Three proposed lower bounds for 4 spin-polarized electrons in a 2D trap

In the 2D continuum and in oscillator units, 4 spin-polarized electrons have H = Σ (pᵢ² + rᵢ²)/2 + Σ 6/rᵢⱼ, with six pairs. E is the lowest energy.
Test these claims.
(a) The oscillator shells give at least 8, and by convexity the classical potential energy is at least 54/24^(1/3), so E ≥ 8 + 54/24^(1/3).
(b) The ground state without repulsion, at 8, has a mean rᵢⱼ² of 14/3. By Jensen's inequality E ≥ 8 + 36/√(14/3).
(c) Use 1/r ≥ 3/(2·3.2) − r²/(2·3.2³) and Σ rᵢⱼ² ≤ 4Σ rᵢ², then fill the softened oscillator: E ≥ 8·√(1 − 24/3.2³) + 54/3.2.

Final and intermediate bounds are rounded outwards (lower ones down, upper ones up) unless marked otherwise, with their coefficients rounded in the safe direction. Gaps come from the printed bounds.

1. A determinant. Fill the unit oscillator's orbitals, labelled by right and left circular quanta: (0,0) (1,0) (0,1) (2,0) for all spins parallel. The pair distribution follows from the form factors ⟨a|e^(ik·r)|b⟩, quoted without e^(−x/2), where x = k²/2. Each mode contributes the Laguerre polynomial Lₙ(y) on the diagonal, and the squared modulus (m!/n!)y^(n−m)[Lₘ^(n−m)(y)]² between m < n quanta, with y = x/2. The squared form factors between different orbitals are x/2 for (0,0)(1,0), (0,0)(0,1); x²/8 for (0,0)(2,0); x²/4 for (1,0)(0,1); x − x²/2 + x³/16 for (1,0)(2,0); x³/16 for (0,1)(2,0).
The diagonal form factors sum to 4 − 2x + x²/8, whose square is 16 − 16x + 5x² − x³/2 + x⁴/64.
Exchange removes the sum of all squared moduli, 4 + 3x²/2 + x⁴/64.
Halving the rest, Σ⟨e^(ik·rᵢⱼ)⟩ = (6 − 8x + 7x²/4 − x³/4)e^(−x). By Fourier transformation, xʲe^(−x) adds to ⟨rˢ⟩ the Gaussian's value times (−s/2)(1 − s/2)…(j − 1 − s/2).
In Σ⟨1/rᵢⱼ⟩ the powers of x count as 1, 1/2, 3/4, 15/8 times √(π/2), which gives (6 − 4 + 21/16 − 15/32)·√(π/2) ≤ 3.5642.
No particle can lose a quantum, so the centre of mass is in its ground state, and the relative motion has the oscillator energy 4 + 3 = 7, half of it kinetic.

2. The upper bound. Stretching only the relative coordinates by t gives ⟨H⟩ ≤ 1 + 7/(2t²) + 7t²/2 + 21.386/t. At t = 1.55, E ≤ 24.67.

3. A bound that holds. 1/r is convex in r², so 1/r ≥ 3/(2d) − r²/(2d³) for any d > 0, which leaves a solvable oscillator. The sum of rᵢⱼ² is the particle number times the sum of squared distances from the centre of mass, so only the relative modes soften, to a frequency Ω. Here Ω² = 1 − 24/d³ and the constant is 54/d. Filling shells, the relative modes give at least 7Ω. At and near the optimized d:
d = 3.1: Ω = √(1 − 24/3.1³) ≥ 0.4408 and E ≥ 1 + 7·0.4408 + 54/3.1 ≥ 21.50
d = 3.9: Ω = √(1 − 24/3.9³) ≥ 0.7716 and E ≥ 1 + 7·0.7716 + 54/3.9 ≥ 20.24

4. The claims.
(a) comes to 26.72 (rounded down), and is false: the trial state lies at least 2.05 below it. Both numbers use the whole trap.
(b) comes to about 24.66, which the bounds here don't decide. The argument fails. Jensen's inequality needs the mean rᵢⱼ² of the interacting state, which is free to expand.
(c) comes to 21.01 (rounded down), and is sound. It softens the centre of mass too, which step 3 avoids.

Result: 21.50 ≤ E ≤ 24.67. Relative to the trial energy's rise above the free level, 24.67 − 8 = 16.67, the gaps are 19.0% (tangent) and 22.0% (claim (c)).